Error bounds on the number of promoted electrons in ZnF

ZnF has a bond of 1.80 Å, with z pointing from Zn to F. Ĥ is the Coulomb Hamiltonian of 7 electrons (32 more are frozen) in 9 orbitals: 9σ² 4π⁴ 10σ¹ of Hartree–Fock (ROHF) in cc-pVTZ, and the 5 virtual combinations with the largest summed exchange integrals with them. Its rounded integrals define a finite-basis problem, not the continuum one. Energies are in mEh, with totals counted from E(ROHF) = −1877.328 Eh. The spin-averaged Fock levels are 9σ −557 (89% on F), 4π −537 (97% on F), 10σ −156 (97% on Zn), 11σ 4819, 5π 4892 and 2δ 5757. Percentages are uncertified weights of orbitals on atoms and, below, of vectors in excitations i → a of the ROHF determinant (only the largest are listed).

ψ is the lowest of 1536 ²A₁ states (in C₂v), and A is the number of promoted electrons, the total occupation of the orbitals that ROHF leaves empty. Operators are projected on these states. Enclose ⟨A⟩ in ψ from the means E, a and standard deviations σ, Δ of Ĥ, A in trial states φ: configuration interaction truncated by excitation rank. A sharp floor under the second level may be used. Bounds are rounded outwards. Widths are taken from the printed bounds; other table entries, intermediate steps and diagnostics use unrounded values.

As an exception, ratios quoted in the text come from the printed numbers. Bounds on sin θ are rounded up, and the worst-case cos θ down.

The one-electron matrix of A has the rounded eigenvalues 0 (×4), 1 (×5). Filling the unrounded ones from either end with 4 up spins and 3 down spins gives A₋ = 0 ≤ A ≤ A₊ = 7. The determinant is an eigenstate of A, with Δ = 0, and its σ² = 770² is 26% 4π² → 2δ², 24% 9σ 4π → 11σ 5π and 19% 4π² → 5π². The second ²A₁ level (99% 9σ → 10σ), rounded down, is β = 292. A verified Cholesky factorization of Ĥ − β plus a rank-one term proves that only ψ lies below it (this step needs the whole matrix, and is not timed below).

Write ψ = φ cos θ + χ sin θ, with χ ⊥ φ. Any admixture of levels above β adds to the spread of φ's energy, so (Temple, Eckart) tan θ ≤ σ/(β − E), which for CISD is 71.54/(292 + 54.2): at worst, sin θ = 0.2024 and cos θ = 0.9793. If B ⪰ 0 has mean b in φ, Cauchy–Schwarz gives ⟨B⟩ ≥ ⟨ψ|B|φ⟩²/b ≥ (b cos θ − Δ sin θ)²/b for a positive bracket (Weinhold). Here a = 0.010 and Δ = 0.1398. For B = A the bracket is 0.010×0.9793 − 0.1398×0.2024 = −0.019, which adds nothing to A₋. For B = 7 − A the bracket is 6.990×0.9793 − 0.1398×0.2024 = 6.817, so ⟨A⟩ ≤ 7 − 6.817²/6.990 ≈ 0.36.

The same steps for each trial state, with the milliseconds taken to find it, give:
φ | dimension | ms | E | σ | a | Δ | sin θ ≤ | lower | upper
ROHF | 1 | <0.1 | 0.0 | 770 | 0.000 | 0 | 0.935 | A₋ | 6.12
CIS | 12 | 0.2 | −0.01 | 770 | 3×10⁻⁶ | 0.00173 | 0.935 | A₋ | 6.13
CISD | 109 | 0.7 | −54.2 | 71.5 | 0.010 | 0.140 | 0.203 | A₋ | 0.36
CISDT | 457 | 11 | −54.2 | 60.4 | 0.010 | 0.140 | 0.172 | A₋ | 0.27
CISDTQ | 1014 | 99 | −54.4 | 4.77 | 0.0100 | 0.141 | 0.0138 | 0.0064 | 0.0153
CISDTQ5 | 1407 | 250 | −54.4 | 1.46 | 0.0100 | 0.141 | 0.00422 | 0.0088 | 0.0114

The width at CISDTQ5 is 26% of 0.0100, the distance from ROHF's 0 to the uncertified true 0.0100.

Diagonalization (uncertified) gives E₀ = −54.41 and ⟨A⟩ = 0.01000, and locates the slack. For some of the trial states, the table compares the bound on sin θ that an exact E₀ would allow with the true value, and then shows what the error χ is made of and how much it changes ⟨A⟩:
φ | E − E₀ | Eckart's √((E − E₀)/(β − E₀)) | true sin θ | χ | cosine of χ and (A − a)φ | linear term, sin 2θ ⟨χ, Aφ⟩ | ⟨A⟩ − a
CISD | 0.25 | 0.028 | 0.0037 | 61% quadruples | 0.088 | 9.1×10⁻⁵ | 0.00014
CISDT | 0.17 | 0.023 | 0.0029 | 99% quadruples | 0.076 | 6.2×10⁻⁵ | 9.5×10⁻⁵
CISDTQ | 0.00086 | 0.0016 | 0.00018 | 93% 5-fold excitations | 0.012 | 6.3×10⁻⁷ | 7.9×10⁻⁷
CISDTQ5 | 6.9×10⁻⁵ | 0.00045 | 4.7×10⁻⁵ | 99.8% 6-fold excitations | 0.0036 | 4.8×10⁻⁸ | 6.1×10⁻⁸

At CISDT, the bound on sin θ is 59 times the truth: it allows for an error only 346 above E₀, while the root-mean-square excitation is 20900. For CISDT, (A − a)φ is 99% doubles and χ mainly quadruples, and taking the two as parallel overstates the linear term 13-fold.

With CISDTQ5's sin θ ≤ 0.00422, other observables are bounded too:
observable | range | ROHF | a | Δ | lower | upper
occupation of 11σ, the number of electrons in that orbital | [0, 2] | 0 | 0.00230 | 0.0551 | 0.00185 | 0.00281
dipole moment μ_z, Σqz over all charges q, about the centre of nuclear charge (in D) | [−22.6, 12.7] | −3.393 | −3.413 | 2.71 | −3.436 | −3.389

Varying Zn–F, with new orbitals, CISDTQ5 gives:
Zn–F | β − E | σ | sin θ ≤ | range | a | Δ | lower | upper
1.60 Å | 363 | 1.18 | 0.00324 | [0, 7] | 0.0092 | 0.135 | 0.0083 | 0.0102
1.80 Å | 346 | 1.46 | 0.00422 | [0, 7] | 0.0100 | 0.141 | 0.0088 | 0.0114
2.10 Å | 283 | 1.57 | 0.00556 | [0, 7] | 0.0106 | 0.145 | 0.0090 | 0.0124
2.40 Å | 219 | 1.55 | 0.00711 | [0, 7] | 0.0105 | 0.144 | 0.0085 | 0.0129
2.90 Å | 135 | 1.44 | 0.0107 | [0, 7] | 0.0097 | 0.139 | 0.0069 | 0.0135